A one-dimensional mixture of three Bose gases and one Fermi gas with contact repulsion

Spinless particles fill an infinite line, with ħ = 1, total density 1 and pair potentials λc δ(x − x′). We bound the ground-state energy per particle, E, at λ = 0.02, 0.1, 1 and 10.

Species | Density | Mass | c with A | c with B | c with C | c with D
A (boson) | 0.3 | 1 | 2 | 1 | 0 | 2
B (boson) | 0.1 | 1 | 1 | 2 | 2 | 1
C (boson) | 0.4 | 5 | 0 | 2 | 4 | 4
D (fermion) | 0.2 | 1 | 2 | 1 | 4 | –

Bounds on E and e(γ) are rounded outwards (lower ones down, upper ones up). Gaps come from the printed numbers.

A Lieb–Liniger gas of density n, inverse mass μ and coupling g has the energy density μn³e(γ)/2, with γ = g/(μn). Here e rises from γ at weak coupling to π²/3, and is enclosed from its integral equation, at the unrounded γ. The lowest state of any symmetry is bosonic, so this is a lower bound for any set of species that share μ and g. Split H into such pieces, where the μ's of those that hold a species add to at most its 1/mass, and the g's of those that hold a pair to at most its λc. The pieces' energies add to a lower bound. Like fermions never meet, so their coupling counts as ∞.

λ | Piece | n | μ | g | γ | e(γ) ≥ | Energy
0.02 | BCD | 0.7 | 0.048 | 0.02 | 0.595 | 0.4230 | 0.00348
0.02 | AB | 0.4 | 0.92 | 0.0192 | 0.0522 | 0.04729 | 0.00139
0.02 | AD | 0.5 | 0.031 | 0.0208 | 1.34 | 0.7960 | 0.00154
0.02 | BC | 0.5 | 0.032 | 0.0008 | 0.0500 | 0.04541 | 0.00009
0.02 | CD | 0.6 | 0.119 | 0.0592 | 0.829 | 0.5525 | 0.00710
0.02 | D | 0.2 | 0.802 | ∞ | ∞ | 3.289 | 0.01055
So E ≥ 0.0241. Unused coupling: AB 0.0008, AD 0.0192, BC 0.0192, CD 0.0008.
0.1 | ABD | 0.6 | 0.052 | 0.028 | 0.897 | 0.5878 | 0.00330
0.1 | BCD | 0.7 | 0.044 | 0.072 | 2.34 | 1.161 | 0.00876
0.1 | AB | 0.4 | 0.8 | 0.072 | 0.225 | 0.1829 | 0.00468
0.1 | AD | 0.5 | 0.148 | 0.1 | 1.35 | 0.8000 | 0.00740
0.1 | CD | 0.6 | 0.156 | 0.328 | 3.50 | 1.476 | 0.02487
0.1 | B | 0.1 | 0.104 | 0.028 | 2.69 | 1.267 | 0.00007
0.1 | D | 0.2 | 0.6 | ∞ | ∞ | 3.289 | 0.00789
So E ≥ 0.0569. Unused coupling: AD 0.072, BC 0.128.
1 | ABD | 0.6 | 0.44 | 0.87 | 3.30 | 1.426 | 0.0678
1 | BCD | 0.7 | 0.018 | 0.13 | 10.3 | 2.332 | 0.0072
1 | AB | 0.4 | 0.2 | 0.13 | 1.63 | 0.9121 | 0.0058
1 | AD | 0.5 | 0.358 | 1 | 5.59 | 1.860 | 0.0416
1 | CD | 0.6 | 0.182 | 3.87 | 35.4 | 2.948 | 0.0579
1 | B | 0.1 | 0.342 | 0.87 | 25.4 | 2.830 | 0.0005
1 | D | 0.2 | 0.002 | ∞ | ∞ | 3.289 | 0.00003
So E ≥ 0.180. Unused coupling: AD 0.13, BC 1.87.
10 | ABD | 0.6 | 0.6 | 6.6 | 18.3 | 2.681 | 0.1737
10 | BCD | 0.7 | 0.2 | 3.35 | 23.9 | 2.805 | 0.0962
10 | AB | 0.4 | 0.2 | 3.35 | 41.9 | 2.997 | 0.0192
10 | AD | 0.5 | 0.2 | 10 | 100 | 3.162 | 0.0395
So E ≥ 0.328. Unused coupling: AA 0.05, AB 0.05, AD 3.4, BB 6.7, BC 16.65, BD 0.05, CC 36.65, CD 36.65.

From above, a group of species shares one Lieb–Liniger wavefunction, with μ averaged over its particles and g over its pairs. Groups that overlap are independent, and add the mean field λc n n′ for each two of their species. Separate domains divide the line; n is then the density inside one, and its energy is weighted by its share.

λ | Group | Domain (share) | n | μ | g | γ | e(γ) ≤ | Energy
0.02 | A | 1 (1) | 0.3 | 1 | 0.04 | 0.133 | 0.1139 | 0.00154
0.02 | B | 1 (1) | 0.1 | 1 | 0.04 | 0.400 | 0.3030 | 0.00015
0.02 | C | 1 (1) | 0.4 | 0.2 | 0.08 | 1.00 | 0.6393 | 0.00409
0.02 | D | 1 (1) | 0.2 | 1 | ∞ | ∞ | 3.290 | 0.01316
Mean field adds 0.01140, so E ≤ 0.0304.
0.1 | A | 1 (1) | 0.3 | 1 | 0.2 | 0.667 | 0.4641 | 0.00627
0.1 | B | 1 (1) | 0.1 | 1 | 0.2 | 2.00 | 1.051 | 0.00053
0.1 | C | 1 (1) | 0.4 | 0.2 | 0.4 | 5.00 | 1.769 | 0.01132
0.1 | D | 1 (1) | 0.2 | 1 | ∞ | ∞ | 3.290 | 0.01316
Mean field adds 0.05700, so E ≤ 0.0883.
1 | A | 1 (0.54) | 5/9 | 1 | 2 | 3.60 | 1.4983 | 0.0694
1 | C | 1 (0.54) | 20/27 | 0.2 | 4 | 27.0 | 2.8542 | 0.0626
1 | B | 2 (0.46) | 5/23 | 1 | 2 | 9.20 | 2.2509 | 0.0053
1 | D | 2 (0.46) | 10/23 | 1 | ∞ | ∞ | 3.2899 | 0.0622
Mean field adds 0.0435, so E ≤ 0.243.
10 | A | 1 (0.53) | 30/53 | 1 | 20 | 35.3 | 2.949 | 0.1417
10 | C | 1 (0.53) | 40/53 | 0.2 | 40 | 265 | 3.241 | 0.0738
10 | B | 2 (0.15) | 2/3 | 1 | 20 | 30.0 | 2.894 | 0.0643
10 | D | 3 (0.32) | 0.625 | 1 | ∞ | ∞ | 3.290 | 0.1285
So E ≤ 0.409.

Method | λ = 0.02 | λ = 0.1 | λ = 1 | λ = 10
E ≥, pieces of one species (0.03 s per λ) | 0.0189 | 0.0312 | 0.061 | 0.077
E ≥, pieces of up to two species (0.09 s) | 0.0233 | 0.0540 | 0.156 | 0.240
E ≥, pieces of up to three species (0.1 s) | 0.0241 | 0.0569 | 0.180 | 0.328
E ≥, pieces of up to four species (0.1 s) | 0.0241 | 0.0569 | 0.180 | 0.328
E ≤, all independent | 0.0304 | 0.0883 | 0.632 | 5.778
E ≤, one group | 1.1186 | 1.1186 | 1.119 | 1.119
E ≤, all apart | 0.0769 | 0.1809 | 0.533 | 0.877
E ≤, best grouping | 0.0304 | 0.0883 | 0.243 | 0.409
best gap/upper bound | 21% | 36% | 26% | 20%